Diffusion coefficient of a generalized exclusion process with up to 2 particles a site

Each site of an infinite chain holds 0 to 2 particles. Strings of adjacent sites change at these rates:
10 ⇌ 01: 4 both ways
11 ⇌ 02: 1 both ways
20 ⇌ 11: 1 both ways
21 ⇌ 12: 1 both ways
In equilibrium the sites are independent, and 0, 1, 2 have probabilities 9/13, 3/13, 1/13. Particles are conserved, so there is no gap: if nothing else is conserved, hydrodynamics predicts that a wave of small wave number k relaxes at the rate Dk². Bound the Green–Kubo coefficient D.

Bounds are rounded outwards (lower ones down, upper ones up). Percentages come from the printed bounds, and the one after “at least” is rounded down.

The density is 5/13, and the particle number's variance per site is χ = 66/169. By the Varadhan–Spohn formula, Dχ is the infimum of ΣPc(d + δG)². The sum is over the forward moves, of probability P, rate c and particle displacement d, and δG is the change in any weighted count G of local patterns. G = 0 gives Dχ ≤ (27/169)(4) + (9/169) + (9/169) + (3/169) = 129/169, so D ≤ 43/22.

Upper bounds. Let N count a pattern, with * for any site. Scaling one count optimally removes b²/A, where b = ΣPc·d·δG and A = ΣPc·δG². For G = N(12) − N(21), the flux Pc, in units of 1/28561, splits by (d, δG) as (1, −1): 864, (1, 0): 17616, (1, 1): 2970, (1, 2): 351. The distinct gains from a pattern of up to 3 sites that contains no 0, alone or less its mirror image:
G | b | A | D ≤
N(12) | 108/2197 | 0.08067 | 1.878
N(112) | 324/28561 | 0.02708 | 1.943
N(122) | 108/28561 | 0.006877 | 1.950
N(12) − N(21) | 216/2197 | 0.1834 | 1.820
N(112) − N(211) | 648/28561 | 0.05253 | 1.930
N(122) − N(221) | 216/28561 | 0.01272 | 1.944
Together, N(12) − N(21) and N(1*2) − N(2*1) have A = [[5238,−2484], [−2484,7344]]/28561 and b = (216/2197, 0). The weights −A⁻¹b = (−136/213, −46/213) remove b·A⁻¹b, and give D ≤ 1.794.

Lower bounds. Take other reversible rates a, of either sign, on the same moves, such that forward minus backward rates in a window equal h(window less its last site) − h(window less its first). Then ΣPa·δG = 0 for every G, and Cauchy–Schwarz gives Dχ ≥ (ΣPad)²/Σ(Pa²/c).
With each rule padded to 2 sites, take a = 2 for 10→01, 1 for 11→02, 1 for 20→11, −1 for 21→12. Then h = 2[1] + [2], where brackets test a pattern. So Dχ ≥ (69/169)²/(48/169), and D ≥ 529/352.
With each rule padded to 4 sites, take a = 14 for 0100→0010, 15 for 0101→0011, 11 for 0102→0012, 15 for 1100→1010, 16 for 1101→1011, 12 for 1102→1012, 11 for 2100→2010, 12 for 2101→2011, 8 for 2102→2012, 5 for 0110→0020, 8 for 0111→0021, 9 for 0112→0022, 2 for 1110→1020, 5 for 1111→1021, 6 for 1112→1022, 1 for 2110→2020, 4 for 2111→2021, 5 for 2112→2022, 5 for 0200→0110, 2 for 0201→0111, 1 for 0202→0112, 8 for 1200→1110, 5 for 1201→1111, 4 for 1202→1112, 9 for 2200→2110, 6 for 2201→2111, 5 for 2202→2112, −3 for 0210→0120, 1 for 0211→0121, −2 for 0212→0122, 1 for 1210→1120, 5 for 1211→1121, 2 for 1212→1122, −2 for 2210→2120, 2 for 2211→2121, −1 for 2212→2122. Then h = 14[*1*] + [*11] − 3[*12] + 5[*2*] + 3[*21] + 4[*22] − [1*1] + 3[1*2] + [11*] − 6[111] − 8[112] + 3[12*] + 2[121] − 6[122] + 3[2*1] + 4[2*2] − 3[21*] − 8[211] − 2[212] + 4[22*] − 6[221] − 8[222]. So Dχ ≥ (465/169)²/(24546/2197), and D ≥ 1.735.

Optimizing over all patterns, or all such rates, within a window:
sites | independent choices of a | D ≥ | D ≤ | seconds
2 | 2 | 1.503 | 1.820 | <0.01
3 | 2 | 1.503 | 1.792 | 0.01
4 | 8 | 1.736 | 1.786 | 0.09
5 | 16 | 1.745 | 1.785 | 0.8
6 | 54 | 1.774 | – | 0.6

So 1.774 ≤ D ≤ 1.785, a width of 0.62% of the upper bound. The uncorrelated estimate G = 0 is too high by at least 9.4%. With the same rates at other densities (a on 5 sites, G on 4):
density | bound from G = 0 | D ≥ | D ≤
29/757 | 3.546 | 3.536 | 3.539
11/91 | 2.907 | 2.849 | 2.862
1 | 1.167 | 0.8983 | 0.9242
21/13 | 0.8637 | 0.7447 | 0.7487